Ranking 5 shapes of H₅⁴⁺

Shape I: Sites 1–5 are fixed at (0,1,0), (1,0,1), (2,1,0), (3,2,1) and (4,1,0), in units of 3.5/√3.
Shape II: Sites 1–5 are fixed at (0,1,0), (1,0,0), (2,1,0), (2,2,1) and (3,0,0), in units of 3.5/√2.
Shape III: Sites 1–5 are fixed at (0,0,0), (0,1,1), (1,0,1), (1,1,0) and (1,1,2), in units of 3.5/√2.
Shape IV: Sites 1–5 are fixed in the xy plane at (0,0), (0,2), (1,1), (2,0) and (2,2), with x in units of 1.75 and y in units of 1.75√3.
Shape V: Sites 1–5 are fixed at (0,0,0), (0,2,0), (1,1,1), (2,2,0) and (3,3,1), in units of 3.5/√3.
Each site holds a proton. An electron in ℝ³ has H = −½Δ − Σ Zᵢ/rᵢ in atomic units, Zᵢ being the 5 charges and rᵢ its distances to them. How do I, II, III, IV and V rank by the ground energy E, and by E + U with the nuclear repulsion U?

Bounds are rounded outwards (lower ones down, upper ones up). Differences and the percentage come from the printed bounds.

First, each one's point group, its repulsion, and the upper bound from an atomic orbital exp(−Zᵢrᵢ) on the best site:
I (C₂): U = 4/3.5 + 2/√(49/3) + 1/√(98/3) + 2/√(134.75/3) + 1/√(196/3) is in [2.23482, 2.23483]. Site 3 feels the potential 2/3.5 + 2/4.04 ≈ 1.07, and gives E ≤ −1.56.
II (C₁): U = 4/3.5 + 2/√24.5 + 3/√36.75 + 1/√61.25 is in [2.16956, 2.16957]. Site 3 feels the potential 3/3.5 + 1/4.95 ≈ 1.06, and gives E ≤ −1.55.
III (Cs): U = 8/3.5 + 1/√24.5 + 1/√36.75 is in [2.65270, 2.65271]. Site 2 feels the potential 4/3.5 ≈ 1.14, and gives E ≤ −1.63.
IV (D₂h): U = 6/3.5 + 2/√36.75 + 2/7 is in [2.32991, 2.32992]. Site 3 feels the potential 4/3.5 ≈ 1.14, and gives E ≤ −1.63.
V (C₁): U = 4/3.5 + 2/√(49/3) + 2/√(98/3) + 1/√(134.75/3) + 1/√(232.75/3) is in [2.25039, 2.25040]. Site 3 feels the potential 3/3.5 + 1/5.72 ≈ 1.03, and gives E ≤ −1.52.

By Lieb's monotonicity theorem, E can't fall if none of the 10 distances shrinks.
E(III) ≤ E(I): sending III's sites 1–5 to I's 1, 3, 4, 2, 5 stretches R₁₂ from 3.5 to 4.04, R₁₃ from 3.5 to 6.70, R₁₅ from 6.06 to 8.08, R₂₅ from 3.5 to 4.04, R₃₄ from 3.5 to 5.72 and R₄₅ from 4.95 to 6.70.
E(III) ≤ E(II): going from one to the other stretches R₁₃ from 3.5 to 4.95, R₁₄ from 3.5 to 6.06, R₁₅ from 6.06 to 7.83, R₂₄ from 3.5 to 6.06, R₂₅ from 3.5 to 4.95 and R₄₅ from 4.95 to 6.06.
E(III) ≤ E(IV): going from one to the other stretches R₁₂ from 3.5 to 6.06, R₁₅ from 6.06 to 7, R₂₄ from 3.5 to 7 and R₄₅ from 4.95 to 6.06.
E(III) ≤ E(V): sending III's sites 1–5 to V's 1, 2, 4, 3, 5 stretches R₁₂ from 3.5 to 4.04, R₁₃ from 3.5 to 5.72, R₁₅ from 6.06 to 8.81, R₂₃ from 3.5 to 4.04, R₂₅ from 3.5 to 6.70 and R₄₅ from 4.95 to 5.72.

Write E = −k²/2. Relative to −½Δ + k²/2, each k/rᵢ has the eigenvalue 1/n on the nth shell of Sturmians (hydrogen orbitals with exponent k) about its site. Raising these to 1/(N+1) past shell N can only strengthen the attraction, and dropping them only weaken it, so finite matrices enclose E (Birman–Schwinger). The table has these enclosures, and how many of the 10 pairs they order.
N | I | II | III | IV | V | by E | by E+U | time
2 | [−2.74, −0.89] | [−2.74, −0.87] | [−2.74, −1.06] | [−2.74, −0.93] | [−2.74, −0.91] | 0 | 0 | 60 ms
4 | [−1.77, −1.33] | [−1.76, −1.32] | [−1.90, −1.65] | [−1.81, −1.40] | [−1.79, −1.37] | 0 | 0 | 90 ms
6 | [−1.644, −1.554] | [−1.634, −1.541] | [−1.832, −1.782] | [−1.700, −1.623] | [−1.67, −1.55] | 4 | 5 | 0.3 s
9 | [−1.618, −1.592] | [−1.607, −1.580] | [−1.817, −1.802] | [−1.678, −1.654] | [−1.635, −1.608] | 8 | 9 | 2.8 s

N = 9 leaves open I/II, I/V in E, and I/V in E + U. The ground state is invariant under its point group, and the same shells give a floor ρ under the second invariant level. So an invariant Gaussian trial function with variance σ² has Temple's E ≥ ⟨H⟩ − σ²/(ρ − ⟨H⟩).
I: 295 functions (5.1 s) give E ≤ ⟨H⟩ ≤ −1.607588 and σ² ≤ 2.49×10⁻⁵; with ρ = −1.38, E(I) ≥ −1.607588 − 2.49×10⁻⁵/0.227588 ≥ −1.60770.
II: 565 functions (9.3 s) give E ≤ ⟨H⟩ ≤ −1.596286 and σ² ≤ 2.22×10⁻⁵; with ρ = −1.45, E(II) ≥ −1.596286 − 2.22×10⁻⁵/0.146286 ≥ −1.59644.
V: 565 functions (9.0 s) give E ≤ ⟨H⟩ ≤ −1.624173 and σ² ≤ 2.17×10⁻⁵; with ρ = −1.48, E(V) ≥ −1.624173 − 2.17×10⁻⁵/0.144173 ≥ −1.62433.

With the best bounds above, the differences in E are IV − III in [0.124, 0.163], V − IV in [0.029, 0.054], I − V in [0.01647, 0.01675] and II − I in [0.01114, 0.01142]. So III < IV < V < I < II. The widest enclosure is 12% of the least difference between III and II, 0.20556. The single orbitals wrongly put I below V and II below V. The differences in E + U are V − II in [0.05277, 0.05311], I − V in [0.00089, 0.00119], IV − I in [0.024, 0.049] and III − IV in [0.159, 0.199]. So II < V < I < IV < III. V beats I although its nuclei repel more.